The lowest energy per electron in the attractive Hubbard model on the triangular tube

Spin-½ electrons move on an infinite one-dimensional lattice with sites A, B and C in each cell. Each cell's bonds, with the far end's cell offset in brackets, are of two types:
  α (legs): A–A(1), B–B(1), C–C(1)
  β (rungs): A–B, A–C, B–C
Each site has four bonds.

  H = −Σ_bonds t T_ij + Σ_sites U d_i,

with T_ij = Σ_σ (c†_iσ c_jσ + h.c.), n_i = n_i↑ + n_i↓ and d_i = n_i↑ n_i↓. Here t = 1 and U = −6. What is the least x = x_c for which H + xN ≥ 0 at every electron number N? Then −x_c is the infimum of the energy per electron.

Bounds are rounded outwards (lower ones down, upper ones up), and Lanczos's values of Δ up; a tiny safety margin can shift even round values. Percentages come from the printed bounds.

A lower bound on x_c. A pair of energy Δ shows that x_c ≥ −Δ/2. At wave number k the one-electron levels solve ε³ + (6 cos k)ε² + (3 + 6 cos 2k)ε + 2 + 2 cos 3k = 0. Apply c†_A↑ c†_A↓ + c†_B↑ c†_B↓ + c†_C↑ c†_C↓, summed over the cells R with phase exp(ikR) at k = 0, to the empty lattice. Lanczos's recursion from this state has the diagonal elements −6, −1, −29/19, −3792/7885, ≈−1.4223 and squared couplings 16, 19, 3320/361, ≈13.819. Numbers marked ≈ are rounded from exact fractions, which the later steps use. Two vectors give Δ = −3.5 − √(6.25 + 16) ≤ −8.2169, and further ones −8.9604, −9.0941 and −9.1349.
A larger basis has every configuration, up to translation, that H reaches in a few steps from a pair within one site. With 159 of them, the lowest Δ is about −9.153 at k = 0, −9.054 at π/6, −8.777 at π/3, −8.375 at π/2, −7.940 at 2π/3, −7.596 at 5π/6 and −7.464 at π. At k = 0 the proved bounds are:
steps | configurations | x_c is at least
1 | 15 | 4.1248
2 | 33 | 4.4871
3 | 51 | 4.5573
4 | 69 | 4.5720
6 | 105 | 4.5760
9 | 159 | 4.5762
Going on to 213 configurations adds nothing at this precision.
One electron at k = 0 has energy at most −4.0000, so x_c ≥ 4, which is no better.

An upper bound. Spread the terms of one cell of H + xN over equivalent places in a cluster operator h, or in several (I, II, …). The whole is then a positive sum of symmetric copies of these, so if the empty state is lowest in each, it is an exact ground state. The table has the least x for which this was proved, with each type of term's total shared equally and with the shares optimized. In equal sharing, each of several clusters counts once for every symmetric copy that it has per cell. All sites are equivalent. Sites are named by position, so B1 is site B of cell 1.
row | sites | bonds | equal weights | optimized | excess over 4.5762 | seconds
(a) | A0 B0; A0 A1 | 1β; 1α | 5.773 | 5.773 | 26% | <0.1
(b) | A0 B0 A1 | 1α 1β | 5.731 | 5.373 | 17% | <0.1
(c) | A0 B0 C0 A1 | 1α 3β | 6.078 | 5.151 | 13% | <0.1
(d) | A0 B0 C0 A1 B1 | 2α 4β | 5.265 | 5.043 | 10% | 0.1
(e) | A0 A1 B1 C1 A2 | 2α 3β | 5.818 | 5.001 | 9.3% | 0.1
(f) | A0 B0 C0 A1 B1 C1 | 3α 6β | 4.960 | 4.960 | 8.4% | 0.2
(g) | A0 B0 A1 B1 C1 A2 | 3α 4β | 5.445 | 4.918 | 7.5% | 0.5
(h) | A0 B0 C0 A1 B1 C1 A2 | 4α 6β | 5.126 | 4.854 | 6.1% | 0.9
(i) | A0 B0 A1 B1 C1 A2 B2 | 4α 5β | 5.332 | 4.848 | 5.9% | 0.5

Row (a), with sites numbered from 1 as listed, has bonds β 12 in I and α 12 in II. At x = 5.78, take
  h on I = −3 T_12 − 9(d_1 + d_2)/2 + 8.67(n_1 + n_2)/2.
  h on II = −3 T_12 − 9(d_1 + d_2)/2 + 8.67(n_1 + n_2)/2.
With 1, 2, … electrons the lowest levels are all positive: about 1.34, 0.01, 5.51, 8.34 on I; 1.34, 0.01, 5.51, 8.34 on II. So x_c ≤ 5.78. The table's 5.773 has a separate certificate, not shown, with less rounded coefficients.

Row (b) has bonds α 13, β 12. At x = 5.38, take
  h = −3 T_13 − 3 T_12 − 13.117 d_1 − 2.441 d_2 − 2.442 d_3 + 10.124 n_1 + 3.008 n_2 + 3.008 n_3.
The levels are all positive: about 1.03, 0.02, 2.34, 3.25, 10.89, 14.28. So x_c ≤ 5.38. The table's 5.373 has a separate certificate.

Row (f) has bonds α 14 25 36, β 12 13 23 45 46 56. At x = 4.96, take
  h = −3(T_14 + T_25 + T_36)/3 − 3(T_12 + T_13 + T_23 + T_45 + T_46 + T_56)/6 − 18(d_1 + d_2 + d_3 + d_4 + d_5 + d_6)/6 + 14.88(n_1 + n_2 + n_3 + n_4 + n_5 + n_6)/6.
The levels are all positive: about 0.48, 0.0003, 1.34, 1.28, 2.84, 2.72, 4.40, 4.90, 7.22, 8.26, 10.78, 11.76. So x_c ≤ 4.96.

Row (g) has bonds α 13 24 36, β 12 34 35 45. At x = 4.92, take
  h = −1.449 T_13 − 0.269 T_24 − 1.282 T_36 − 0.132 T_12 − 1.495 T_34 − 1.179 T_35 − 0.194 T_45 − 1.961 d_1 + 0.256 d_2 − 10.487 d_3 − 2.85 d_4 − 1.624 d_5 − 1.334 d_6 + 1.75 n_1 + 0.07 n_2 + 7.835 n_3 + 2.362 n_4 + 1.457 n_5 + 1.286 n_6.
The levels are all positive: about 0.001, 0.002, 0.11, 0.41, 1.22, 1.52, 2.45, 2.77, 4.05, 4.48, 10.02, 11.52. So x_c ≤ 4.92. The table's 4.918 has a separate certificate.

Row (i) is best, and equal weights reach only 4.96. Result: 4.5762 ≤ x_c ≤ 4.848. So no larger complex can lie more than 0.2718 per electron below the best of the trial states. The upper bound comes from row (i), by a separate certificate that is not shown.